An expectation value from energy bounds for a linear-plus-quartic potential in three dimensions

(a) A particle in three dimensions has H = −∇² + V with V = 4r⁴ − 4r (ħ²/2m = 1). E₀ is its lowest energy. Enclose ⟨r⟩₀, the average in the eigenstate of energy E₀.
(b) As in (a), with V = 9r⁴ − 4r.

Bounds are rounded outwards (lower ones down, upper ones up). Gaps and percentages come from the rounded numbers as printed.

(a) The ground state has no node, so work among radial states. Here ∇²ψ = ψ″ + 2ψ′/r, with weight r².

If H + λO ≥ e, then E₀ + λ⟨O⟩₀ ≥ e. With an upper bound on E₀, each sign of λ bounds ⟨O⟩₀ from one side. Here O = r. The state ψ = e^(−a²r²/2) has ⟨rⁿ⁺²⟩/⟨rⁿ⟩ = (n + 3)/(2a²) and ⟨r⟩ = 2/(√π·a), and kinetic energy 3a²/2. So ⟨H⟩ = 3a²/2 + 15/a⁴ − 8/(√π·a), which has a minimum near a = 1.56, and a = 3/2 gives E₀ ≤ 27/8 + 80/27 − 16/(3√π) < 3.33. That decimal is used below.

For real W(r), integrating ‖ψ′ + Wψ‖² by parts gives H = A†A + U, with A = d/dr + W and U = V + div W − W², where div W = W′ + 2W/r (it is enough to treat ψ that vanish near r = 0). As A†A ≥ 0, H ≥ inf U, and a number lies under U if the difference can be written with no negative term.

With λ = 6, V becomes 4r⁴ + 2r. For W = 9r²/8 + 3r/2 + 7/32,
  div W = 9r/2 + 9/2 + 7/(16r) and W² = 81r⁴/64 + 27r³/8 + 351r²/128 + 21r/32 + 49/1024
  U = 175r⁴/64 − 27r³/8 − 351r²/128 + 187r/32 + 4559/1024 + 7/(16r)
  r(U − 933/128) = 175r⁵/64 − 27r⁴/8 − 351r³/128 + 187r²/32 − 2905r/1024 + 7/16 = (r − 7/8)²[(r − 2/5)²(175r/64 + 25/7) + 101r²/5488 + r/49] + 687r⁴/87808 + 3537r³/200704 ≥ 0
so H + 6O ≥ 933/128 > 7.289. Hence ⟨O⟩₀ ≥ (933/128 − 3.33)/6 = 4223/6400 > 0.659.

With λ = −6, V becomes 4r⁴ − 10r. For W = 2r² − 1/4 + 1/(20r),
  div W = 8r − 1/(2r) + 1/(20r²) and W² = 4r⁴ − r² + r/5 + 1/16 − 1/(40r) + 1/(400r²)
  U = r² − 11r/5 − 1/16 − 19/(40r) + 19/(400r²)
  r²(U + 341/200) = r⁴ − 11r³/5 + 657r²/400 − 19r/40 + 19/400 = (r − 1/4)²[(r − 17/20)² + 3/800] + (3/800)(r − 3/4)² ≥ 0
so H − 6O ≥ −341/200 = −1.705. Hence ⟨O⟩₀ ≤ (−341/200 − 3.33)/(−6) = 1007/1200 < 0.840.

So 0.659 ≤ ⟨r⟩₀ ≤ 0.840, a gap of 63% of the observable's standard deviation (0.287). Numerically (uncertified) ⟨r⟩₀ ≈ 0.7529. On the same scale the lower bound misses it by 33%, and the upper by 30%.

(b) The state ψ = e^(−a²r²/2) has ⟨rⁿ⁺²⟩/⟨rⁿ⟩ = (n + 3)/(2a²) and ⟨r⟩ = 2/(√π·a), and kinetic energy 3a²/2. So ⟨H⟩ = 3a²/2 + 135/(4a⁴) − 8/(√π·a), which has a minimum near a = 1.82, and a = 7/4 gives E₀ ≤ 147/32 + 8640/2401 − 32/(7√π) < 5.62. That decimal is used below.

With λ = 10, V becomes 9r⁴ + 6r. For W = 3r²/2 + 23r/10 + 3/10,
  div W = 6r + 69/10 + 3/(5r) and W² = 9r⁴/4 + 69r³/10 + 619r²/100 + 69r/50 + 9/100
  U = 27r⁴/4 − 69r³/10 − 619r²/100 + 531r/50 + 681/100 + 3/(5r)
  r(U − 282/25) = 27r⁵/4 − 69r⁴/10 − 619r³/100 + 531r²/50 − 447r/100 + 3/5 = (r − 1/3)²[(27/4)r(r − 4/5)² + (42/5)(r − 643/840)² + 8489/756000] + (2809/10800)(r − 71/159)² ≥ 0
so H + 10O ≥ 282/25 = 11.28. Hence ⟨O⟩₀ ≥ (282/25 − 5.62)/10 = 283/500 = 0.566.

With λ = −10, V becomes 9r⁴ − 14r. For W = 3r² − r/6,
  div W = 12r − 1/2 and W² = 9r⁴ − r³ + r²/36
  U = r³ − r²/36 − 2r − 1/2
  U + 13/8 = r³ − r²/36 − 2r + 9/8 = (r − 5/6)²(r + 81/50) + 17r²/900 + r/180 ≥ 0
so H − 10O ≥ −13/8 = −1.625. Hence ⟨O⟩₀ ≤ (−13/8 − 5.62)/(−10) = 1449/2000 < 0.725.

So 0.566 ≤ ⟨r⟩₀ ≤ 0.725, a gap of 64% of the observable's standard deviation (0.248). Numerically (uncertified) ⟨r⟩₀ ≈ 0.6419. On the same scale the lower bound misses it by 31%, and the upper by 34%.